Grand potential of free fermions on the diamond lattice with two types of bond at T = 1

The infinite diamond lattice has sites A and B in each cell (r₁,r₂,r₃). With a bare letter meaning cell 0, the bonds of type 1 are the translates of A–B and A–B(−1,0,0); those of type 2 are the translates of A–B(0,−1,0) and A–B(0,0,−1). Spinless fermions hop with the one-particle matrix h, whose elements are −1 on type 1 and −2 on type 2, with site energies 1 on A and −1 on B measured from the chemical potential. With Boltzmann's constant 1, bound W = −T ln 2 − Ω, where Ω is the grand potential per site.

Bounds are rounded outwards (lower ones down, upper ones up), and the gaps between them come from the printed numbers.

Over h's eigenvalues ε, Ω = ⟨ε⟩/2 − T⟨ln 2cosh(ε/2T)⟩. So W is the mean of g(x) = ln cosh((1/2)√x) over the spectrum of x = h². As a sum of T ln(1 + x/ν²) over Matsubara frequencies ν, g has derivatives of alternating sign. The largest absolute row sum of h is 7, so x ≤ 49. The site energies anticommute with the hopping, so x ≥ 1.

Summing the squares in a row of hᵏ gives the diagonal of h²ᵏ.
h²: 2×2² + 3×1² = 11; h⁴: 11² + 2×4² + 8×2² + 2×1² = 187; h⁶: 2×34² + 2×20² + 11² + 8×8² + 12×4² + 12×2² + 4×1² = 3989; h⁸: 187² + 2×104² + 8×64² + 2×38² + 16×16² + 8×8² + 16×4² + 2×1² = 97123.

For k = 0, 1, …, the moments mₖ = ⟨xᵏ⟩ begin 1, 11, 187, 3989, 97123, 2575841, 72456901, 2126129387. The means of (49 − x)xᵏ begin 38, 352, 5174, 98338, 2183186, 53759308. Those of (x − 1)xᵏ begin 10, 176, 3802, 93134, 2478718, 69881060, and with both factors 314, 4822, 93164, 2084848.

A Gauss, Radau or Lobatto rule replaces the spectrum by a few weighted nodes with the same moments up to order K, fixing none, one or both ends of x's range as nodes. The others are the roots of a polynomial that is orthogonal under the weight which vanishes at those ends. The rule integrates a Hermite interpolant of g, whose remainder has one sign, so rules with a node at 1 give lower bounds and the others upper bounds.
K = 1: Lobatto gives (19/24) g(1) + (5/24) g(49) ≈ 0.095 + 0.585, so W ≥ 0.680.
   Gauss gives g(11), so W ≤ 1.001.
K = 2: Radau gives (33/83) g(1) + (50/83) g(88/5) ≈ 0.0478 + 0.8551, so W ≥ 0.902.
   Radau gives (722/755) g(176/19) + (33/755) g(49) ≈ 0.837 + 0.123, so W ≤ 0.960.
K = 3: Lobatto gives 0.3360 g(1) + 0.6501 g(2411/157) + 0.01389 g(49) ≈ 0.040 + 0.836 + 0.039, so W ≥ 0.915.
   Gauss, from the roots of 11x² − 322x + 1485, gives 0.7043 g(5.736) + 0.2957 g(23.54) ≈ 0.417 + 0.515, so W ≤ 0.932.
K = 4: Radau, from the roots of 587x² − 21849x + 161365, gives 0.21980 g(1) + 0.61130 g(10.157) + 0.16890 g(27.064) ≈ 0.0264 + 0.5751 + 0.3232, so W ≥ 0.9247.
   Radau, from the roots of 6059x² − 159633x + 653725, gives 0.6413 g(5.071) + 0.35457 g(21.275) + 0.004173 g(49) ≈ 0.3417 + 0.5755 + 0.0117, so W ≤ 0.9289.
K = 5: Lobatto, from the roots of 500151x² − 17117122x + 114467180, gives 0.19424 g(1) + 0.59154 g(9.115) + 0.21275 g(25.11) + 0.0014702 g(49) ≈ 0.0233 + 0.5111 + 0.3870 + 0.0041, so W ≥ 0.9255.
   Gauss, from the roots of 2053x³ − 99477x² + 1255752x − 3400490, gives 0.47894 g(3.7200) + 0.42473 g(14.948) + 0.096328 g(29.786) ≈ 0.1949 + 0.5355 + 0.1965, so W ≤ 0.9269.

Gaps are relative to the last row's midpoint, W ≈ 0.926, and some odd K are skipped.
K | W ≥ | W ≤ | gap/W
6 | 0.92631 | 0.92668 | 0.040%
7 | 0.92638 | 0.92651 | 0.014%
8 | 0.926451 | 0.926487 | 0.0039%
10 | 0.9264640 | 0.9264675 | 0.00038%
12 | 0.92646526 | 0.92646563 | 4.0×10⁻⁵%
These rules and 14 exact moments took 0.2 s. The high-temperature series begins 11/8 − 187/192 + 3989/2880 − 1651091/645120 ≈ −0.7732, with growing terms from the second on. Over a range of T, K = 8 gives:
T | W ≥ | W ≤
4 | 0.329746 | 0.329747
2 | 0.595857 | 0.595858
1 | 0.926451 | 0.926487
1/2 | 1.20076 | 1.20171
1/4 | 1.3659 | 1.3686

The derivatives of ½√x tanh(√x/2T) and of √x alternate too. At K = 12, the first gives the energy −1.3904861 ≤ ⟨H − μN⟩ ≤ −1.3904819 per site, hence for the entropy s = (⟨H − μN⟩ − Ω)/T, 0.2291263 ≤ s ≤ 0.2291310. The second gives −1.54052 ≤ Ω ≤ −1.54008 at T = 0.